The 2⁺ sectors of a biexciton of mass ratio 10

Two holes (1, 2) of charge +1 and mass 10 and two electrons (3, 4) of charge −1 and mass 1 move in continuous three-dimensional space, with H = Σ pᵢ²/2mᵢ + Σᵢ<ⱼ qᵢqⱼ/rᵢⱼ, ħ = 1 and zero total momentum. The orbital function has L = 2 and even parity. A sector is named by its signs under exchange of the holes and of the electrons, +1 for a spin singlet and −1 for a triplet. Where does each sector's continuum start, and can levels be proved to lie below it?

Bounds are rounded outwards (lower ones down, upper ones up). Binding energies and percentages come from the printed trial energies and the exact thresholds, and are rounded down.

A trial energy proves binding if it's below the lowest breakup that the sector's symmetry allows. An exciton has the reduced mass 10/11, levels at (−5/11)/n², and ⟨r⟩ = 1.65 in 1s. Two 1s excitons need a relative angular momentum ℓ = 2. Exchanging both the holes and the electrons swaps them, so the product of the signs must be (−1)^ℓ = +1. Excitons in different states can be combined with any signs. A verified local energy (Barta) puts the trion with two holes above −0.5033 and that with two electrons above −0.4800, which is higher than any threshold below.

The trial functions are sums of 1, 4, 12, 35, 100 and 300 correlated Gaussians times a traceless symmetric product of two vectors, projected on each sector, optimized under a growing cap on their widths and evaluated in ball arithmetic. A last basis of 450 is optimized for four levels. Mean distances are uncertified.

Sector (+1, +1): the signs' product is +1, and the threshold is 1s + 1s, at (−5/11)(1 + 1) = −10/11 ≈ −0.90909.
Upper bounds: −0.81627, −0.90037, −0.90703, −0.90854, −0.90899, −0.90904 (59 s).
Four Ritz values: −0.90905, −0.90901, −0.90893, −0.90881.
The best, −0.90905, isn't below the threshold, which neither proves nor excludes binding.

Sector (+1, −1): the signs' product is −1, and the threshold is 1s + 2s, at (−5/11)(1 + 1/4) = −25/44 ≈ −0.56818.
Upper bounds: −0.49938, −0.56607, −0.56783, −0.56809, −0.56809, −0.56817 (30 s).
Four Ritz values: −0.56817, −0.56816, −0.56815, −0.56812.
The best, −0.56817, isn't below the threshold, which neither proves nor excludes binding.

Sector (−1, +1): the signs' product is −1, and the threshold is 1s + 2s, at (−5/11)(1 + 1/4) = −25/44 ≈ −0.56818.
Upper bounds: −0.52840, −0.59457, −0.61321, −0.61738, −0.61781, −0.61784 (59 s).
Four Ritz values: −0.61782, −0.58441, −0.56811, −0.56811.
At least two levels are bound, by at least 0.0496 and 0.0162. The lowest trial energy is 8.73% below the threshold. Its lowest trial state has ⟨r⟩ = 4.76 (hole–hole), 3.93 (hole–electron) and 4.36 (electron–electron).

Sector (−1, −1): the signs' product is +1, and the threshold is 1s + 1s, at (−5/11)(1 + 1) = −10/11 ≈ −0.90909.
Upper bounds: −0.81614, −0.90032, −0.90690, −0.90855, −0.90898, −0.90903 (31 s).
Four Ritz values: −0.90906, −0.90902, −0.90895, −0.90884.
The best, −0.90906, isn't below the threshold, which neither proves nor excludes binding.

The trial energy for (−1, +1) lies above two 1s excitons, at −10/11, and would prove nothing without the symmetry argument.